Freezing one spin at a time: a lower bound for an open chain of 14 sites in the Hubbard model

The 14 sites have one orbital each, and the 13 bonds are 1–2–…–14. The Hamiltonian is H = −t Σ hᵢⱼ + U Σ nᵢ↑nᵢ↓, where hᵢⱼ = Σσ (c†ᵢσ cⱼσ + h.c.) hops along a bond. Here t = 1 and U = 8, so energies are in units of t.

We bound E₀, the lowest energy of this finite lattice model with 12 electrons, from below using only 14×14 matrices.

Bounds are rounded outwards (lower ones down, upper ones up), unless marked “about”. Gaps and percentages come from the printed numbers.

The one-electron levels are ±1.9563, ±1.8271, ±1.6180, ±1.3383, ±1, ±0.6180 and ±0.2091, so 12 free electrons close a shell below a gap of 0.4089. Minimizing the one-body part and the interaction separately gives about −16.72. From above, the best determinant found, with Sᶻ = 1, gives −5.113 and a matrix-product state of bond dimension 200 gives E₀ ≤ −7.341, a correlation energy of 2.228.

Every multiplet has a state with six electrons of each spin. Write H = H↑ + H↓, where H↑ has the up spins' one-body terms and half of the interaction. The down electrons don't move in H↑ (a Falicov–Kimball model), so its minimum is found by freezing them on six sites, raising those by 4, and filling the lowest six levels. H↓ has the same minimum. There are 3,003 patterns, in 1,519 symmetry classes, and all were bounded in interval arithmetic in 0.09 s. These are the lowest eight and the highest two. A bond is cut if just one of its ends holds a frozen electron.

frozen on | equivalent patterns | bonds cut | moving electrons there | energy ≥
{1, 3, 4, 6, 10, 14} | 2 | 8 | 0.33 | −4.3974
{1, 3, 4, 8, 12, 14} | 2 | 8 | 0.33 | −4.3955
{1, 5, 7, 8, 10, 14} | 1 | 8 | 0.32 | −4.3917
{1, 3, 4, 8, 10, 14} | 2 | 8 | 0.32 | −4.3900
{1, 3, 7, 8, 10, 14} | 2 | 8 | 0.32 | −4.3899
{1, 3, 7, 9, 10, 14} | 2 | 8 | 0.32 | −4.3893
{1, 3, 7, 8, 12, 14} | 1 | 8 | 0.32 | −4.3879
{1, 3, 4, 6, 12, 14} | 2 | 8 | 0.34 | −4.3866
{3, 4, 5, 6, 9, 12} | 2 | 6 | 0.30 | −3.2852
{3, 4, 5, 8, 11, 12} | 2 | 6 | 0.32 | −3.2473

With {1, 3, 4, 6, 10, 14} frozen, the filled levels are −1.562, −1.468, −0.551, −0.445, −0.290 and −0.081, and the next is 1.188. Before rounding, the filled levels add up to the table's first energy, so E₀ ≥ 2×(−4.3974) = −8.7948. That closes 84% of the distance from −16.72 to the upper bound and leaves 65% of the correlation energy.

Nothing yet makes the frozen and the moving electrons share one density, as the two spins do at Sᶻ = 0 in any multiplet. Adding Σ wᵢ(nᵢ↑ − nᵢ↓) to H↑ and subtracting it from H↓ leaves H unchanged, and keeps the halves mirror images. A moving electron now pays wᵢ and a frozen one −wᵢ. The table gives mean densities per spin and site for the pattern above, each rounded on its own, and tuned values of w, with w₁ = 0.

equivalent sites | frozen | moving | trial state | w
1, 14 | 1 | 0.04 | 0.47 | 0
2, 13 | 0 | 0.82 | 0.45 | 0.1
3, 12 | 1/2 | 0.26 | 0.41 | 0.09
4, 11 | 1/2 | 0.39 | 0.41 | 0.08
5, 10 | 1/2 | 0.48 | 0.40 | 0.08
6, 9 | 1/2 | 0.41 | 0.42 | 0.08
7, 8 | 0 | 0.60 | 0.43 | 0.08

lowest patterns now | bonds cut | filled levels' sum ≥ | Σw over the pattern | energy ≥
{1, 2, 6, 10, 12, 13} | 7 | −3.7798 | 0.45 | −4.2298
{1, 2, 4, 8, 12, 13} | 7 | −3.7790 | 0.45 | −4.2290
{1, 3, 4, 8, 12, 13} | 7 | −3.7885 | 0.44 | −4.2285
{1, 2, 4, 8, 12, 14} | 8 | −3.8761 | 0.35 | −4.2261
{1, 3, 4, 8, 12, 14} | 8 | −3.8856 | 0.34 | −4.2256
{1, 2, 6, 8, 12, 13} | 7 | −3.7727 | 0.45 | −4.2227

So E₀ ≥ 2×(−4.2298) = −8.4596, and the gap shrinks by 23%, to 50% of the correlation energy. For other U and electron numbers N the same steps give:

U | N | a lowest pattern at w = 0 | bonds cut | E₀ ≥ | with tuned w | E₀ ≤ (determinant)
−4 | 12 | {2, 4, 6, 9, 11, 13} | 12 | −32.520 | −32.230 | −29.746
0.5 | 12 | {1, 3, 5, 10, 12, 14} | 10 | −15.638 | −15.518 | −15.417
2 | 12 | {1, 3, 5, 10, 12, 14} | 10 | −13.099 | −12.779 | −11.558
4 | 12 | {1, 3, 4, 6, 12, 14} | 8 | −10.894 | −10.501 | −7.769
16 | 12 | {1, 3, 4, 6, 7, 14} | 6 | −7.452 | −7.244 | −4.161
8 | 6 | {1, 2, 14} | 2 | −10.267 | −9.958 | −8.357
8 | 8 | {1, 2, 13, 14} | 2 | −11.763 | −11.295 | −8.357
8 | 10 | {1, 2, 3, 13, 14} | 2 | −11.186 | −10.783 | −6.918
8 | 14 | {1, 3, 5, 7, 9, 11, 13} | 13 | −5.652 | −5.652 | −3.203
8 | 16 | {2, 3, 4, 6, 7, 8, 10, 13} | 8 | 7.205 | 7.540 | 10.887
8 | 18 | {3, 4, 5, 6, 7, 8, 9, 10, 11} | 2 | 20.814 | 21.217 | 25.082